Cutting a C₂₄H₁₈ hydrocarbon with four hexagons into fragments: lower bounds in the Hubbard model

The molecule is C₂₄H₁₈, with the SMILES C(C1=CC=CC=C1)=C1C=CC(=CC2=CC=CC=C2)C2=CC=CC=C12. Its 24 carbons, numbered in that order, have one π orbital each, and the 27 bonds are 1–2–…–7, 8–9–…–18, 19–20–21–22–23–24, 1–8, 2–7, 8–24, 11–19, 13–18 and 19–24. The Hamiltonian is H = −t Σ hᵢⱼ + U Σ nᵢ↑nᵢ↓, where hᵢⱼ = Σσ (c†ᵢσ cⱼσ + h.c.) hops along a bond. Here t = 1 and U = 6, so energies are in units of t.

We bound E₀, the lowest energy of this finite lattice model with 24 π electrons, using interacting pieces of at most six atoms.

Bounds are rounded outwards (lower ones down, upper ones up). Gaps and percentages come from the printed numbers.

From above, the best determinant found, which breaks spin symmetry with |n↑ − n↓| up to 0.90, gives −8.684 and a matrix-product state of bond dimension 300 gives E₀ ≤ −11.122, with a hopping energy of −20.6. For a lower bound, put xᵢ = nᵢ − 1 and qᵢ = xᵢ²/2. Since Σxᵢ = 0, the on-site terms equal 6Σqᵢ. If H is cut into pieces, E₀ is at least the sum of their lowest eigenvalues, each taken over all electron numbers N and spins S (Anderson's bound).

Start with the stars (an atom and its neighbours). Each term is shared equally among those of the 24 pieces that contain it. Like pieces share a row.

piece | how many | N, S | energy ≥
−(1/2)(h₁₂ + h₂₃ + h₂₇) + 2(q₁ + q₃ + q₇) + (3/2)q₂ | 2 | 4, 1 | −0.8773
−(1/2)(h₁₂ + h₁₈) + 2q₁ + (3/2)(q₂ + q₈) | 2 | 3, 1/2 | −0.6813
−(1/2)(h₁₈ + h₈₉ + h₈,₂₄) + 2(q₁ + q₉) + (3/2)(q₈ + q₂₄) | 2 | 4, 1 | −0.9086
−(1/2)(h₂₃ + h₃₄) + (3/2)q₂ + 2(q₃ + q₄) | 8 | 3, 1/2 | −0.6500
−(1/2)(h₃₄ + h₄₅) + 2(q₃ + q₄ + q₅) | 8 | 3, 1/2 | −0.6181
−(1/2)(h₈,₂₄ + h₁₉,₂₄ + h₂₃,₂₄) + (3/2)(q₈ + q₁₉ + q₂₄) + 2q₂₃ | 2 | 4, 1 | −0.9391

So E₀ ≥ −2×0.8773 − 2×0.6813 − 2×0.9086 − 8×0.6500 − 8×0.6181 − 2×0.9391 = −16.9574. The pieces' ground states disagree: ⟨h₁₉,₂₀⟩ is 0.88 in {11, 19, 20, 24} but 1.17 in {19, 20, 21} (the symmetry-averaged trial state has 0.77), and ⟨q₁₉⟩ is 0.069 in {8, 19, 23, 24} but 0.147 in {11, 19, 20, 24} (the trial state has 0.079). Moving a little of a term to the piece where it contributes the higher energy raises the sum.

The next table tunes the shares, then adds a free-electron piece that spans the whole graph (its minimum is −Σ|one-electron levels|), and then lets overlapping pieces trade terms Sᵢ·Sⱼ, xᵢxⱼ and longer hops that cancel in the sum. A linking piece is a bond that those rings miss, with its neighbours if that makes at most six.

pieces | how many | atoms in each | equal | tuned | free piece | trades | gap/hopping energy | seconds
bonds | 27 | 2 | −29.02 | −28.90 | −24.51 | −24.51 | 65% | 1.7
stars | 24 | 3–4 | −16.96 | −14.08 | −14.08 | −13.87 | 13% | 4.4
connected triples | 36 | 3 | −18.34 | −15.94 | −15.94 | −15.90 | 23% | 5.6
hexagons with linking pieces | 8 | 5–6 | −14.31 | −12.74 | −12.74 | −12.48 | 6.6% | 14
connected sets of four | 54 | 4 | −17.79 | −13.44 | −13.44 | −12.98 | 9.0% | 27
bonds with all their neighbours | 27 | 4–6 | −16.22 | −12.93 | −12.93 | −12.59 | 7.1% | 39

For the hexagons with linking pieces, the three steps remove 49%, 0% and 8% of the equal shares' gap.

Here is a whole certificate on the hexagons with linking pieces, with the shares from the column “tuned” rounded. Copies are images under the symmetries of H. A piece's slack is its mean in the symmetry-averaged trial state less its bound.

piece | copies | N, S | energy ≥ | slack
−0.8h₁₂ − 0.2h₁₈ − 0.6(h₂₃ + h₂₇) + 3q₁ + 6.6q₂ + 0.6(q₃ + q₇) − 0.1q₈ | 2 | 5, 1/2 | −0.977 | 0.173
−0.2h₁₂ − 0.8(h₁₈ + h₈,₂₄) − 0.5h₈₉ + 3q₁ − 0.1q₂ + 5.6q₈ + 0.2q₉ + 1.1q₂₄ | 2 | 5, 1/2 | −1.180 | 0.293
−0.4(h₂₃ + h₂₇) − (h₃₄ + h₄₅ + h₅₆ + h₆₇) − 0.5q₂ + 5.4(q₃ + q₇) + 6(q₄ + q₅ + q₆) | 2 | 6, 0 | −2.185 | 0.058
−0.5(h₈₉ + h₁₀,₁₁) − 0.2(h₈,₂₄ + h₁₁,₁₉ + h₁₉,₂₄) − h₉,₁₀ + 0.5(q₈ + q₁₁) + 5.8(q₉ + q₁₀) + 1.3(q₁₉ + q₂₄) | 1 | 6, 0 | −1.229 | 0.274
−(h₁₉,₂₀ + h₂₀,₂₁ + h₂₁,₂₂ + h₂₂,₂₃ + h₂₃,₂₄) − 0.8h₁₉,₂₄ + 3.6(q₁₉ + q₂₄) + 6(q₂₀ + q₂₁ + q₂₂ + q₂₃) | 1 | 6, 0 | −2.841 | 0.309

So E₀ ≥ −2×0.977 − 2×1.180 − 2×2.185 − 1.229 − 2.841 = −12.754. The slacks of all copies add up to 1.631, which is this certificate's gap up to rounding, and 36% of that lies in the piece on {1, 2, 8, 9, 24} and its image. The best entry in the table of all the cuts gives −12.48 ≤ E₀ ≤ −11.122.